Frustrating spins 2 on a centred triangle

All 4 sites have spin s = 2. H = Σ J Sᵢ·Sⱼ over 6 bonds:
J = 3 on 2–3, 3–4
J = 1 on 1–3
J = x on 1–2, 1–4, 2–4
As x rises from 0, bound the first point x* at which the ground state's total spin changes.

Bounds are rounded outwards (lower ones down, upper ones up), and the intercepts and slopes of the states' lines are rounded up. Percentages come from the printed bounds.

Write H = A + xB. For x ≤ 0, Lieb–Mattis applies to the sublattices {1,2,4} and {3}, of spins 3×2 = 6 and 2, so S = 4. Let E be the lowest energy with S = 4, and F that of the other 8 sectors. Certified diagonalization (<0.1 s) gives, at x = 0:
S | multiplets | energy ≥ | slope ⟨B⟩ ≤
0 | 5 | −26.001 | −5.999
1 | 12 | −27.001 | −3.714
2 | 16 | −28.713 | 0.215
3 | 17 | −30.878 | 5.391
4 | 15 | −33.337 | 11.671
5 | 10 | −22.129 | 11.502
6 | 6 | −8.231 | 11.516
7 | 3 | 8.455 | 11.692
The one sector left out has energy ≥ 27.999.

Split B into solvable pieces, with S(…) summing spins:
  0.5 S(1,2,4)² ≥ 0
Subtract the squares' s(s+1) terms, 1.5×6 = 9. So B ≥ −9. By Weyl, F ≥ −30.878 − 9x while E's state at x = 0 gives E ≤ −33.336 + 11.671x, so x* ≥ 2.458/20.671 ≥ 0.118.

E and F are concave, so they lie above their chords and below their states' lines ⟨A⟩ + x⟨B⟩. The spin holds while one of E's lines is under F's chords, and has changed once one of F's lines is under E's chords. A coarse scan first finds the spin changed at x = 0.5, so start there.
x = 0.5: E ≥ −27.557 with line −33.262 + 11.413x, and F ≥ −29.001 (S = 0) with line −25.999 − 5.999x.
  −33.262 + 11.413x minus F's chord is −2.384 at 0 and 1.4455 at 0.5, so x* ≥ 0.5×2.384/3.8295 ≥ 0.311.
  S = 3's line from x = 0, −30.877 + 5.391x, minus E's chord is 2.46 at 0 and −0.6245 at 0.5, so x* ≤ 0.5×2.46/3.0845 ≤ 0.399.
x = 0.35: E ≥ −29.277 with line −33.306 + 11.516x, and F ≥ −29.033 (S = 3) with line −30.827 + 5.129x.
  [0, 0.35] is safe: at worst, at 0.35, −29.275 < −29.033.
  −33.306 + 11.516x minus F's chord is −0.2424 at 0.35 and 1.453 at 0.5, so x* ≥ 0.35 + 0.15×0.2424/1.6954 ≥ 0.371.
  −30.827 + 5.129x minus E's chord is 0.24515 at 0.35 and −0.7055 at 0.5, so x* ≤ 0.35 + 0.15×0.24515/0.95065 ≤ 0.389.
x = 0.4: E ≥ −28.7016 with line −33.2952 + 11.4842x, and F ≥ −28.7773 (S = 3) with line −30.8084 + 5.0781x.
  −33.2952 + 11.4842x minus F's chord is −0.24273 at 0.35 and 0.07578 at 0.4, so x* ≥ 0.35 + 0.05×0.24273/0.31851 ≥ 0.3881.
  −30.8084 + 5.0781x minus E's chord is 0.245935 at 0.35 and −0.07556 at 0.4, so x* ≤ 0.35 + 0.05×0.245935/0.321495 ≤ 0.3883.

So 0.3881 ≤ x* ≤ 0.3883. The width is 0.052% of the lower end, and Weyl's bound reached 30% of that end. To first order in x, S = 3 would cross at (−30.878 + 33.337)/(11.671 − 5.391) ≈ 0.392. Classical spins start to cant near 0.429. Further diagonalization finds a ground state with S = 3 at x = 0.39; S = 0 at x = 0.5, 1, 1.5, 2 and 3; S = 1 at x = 5 and 10.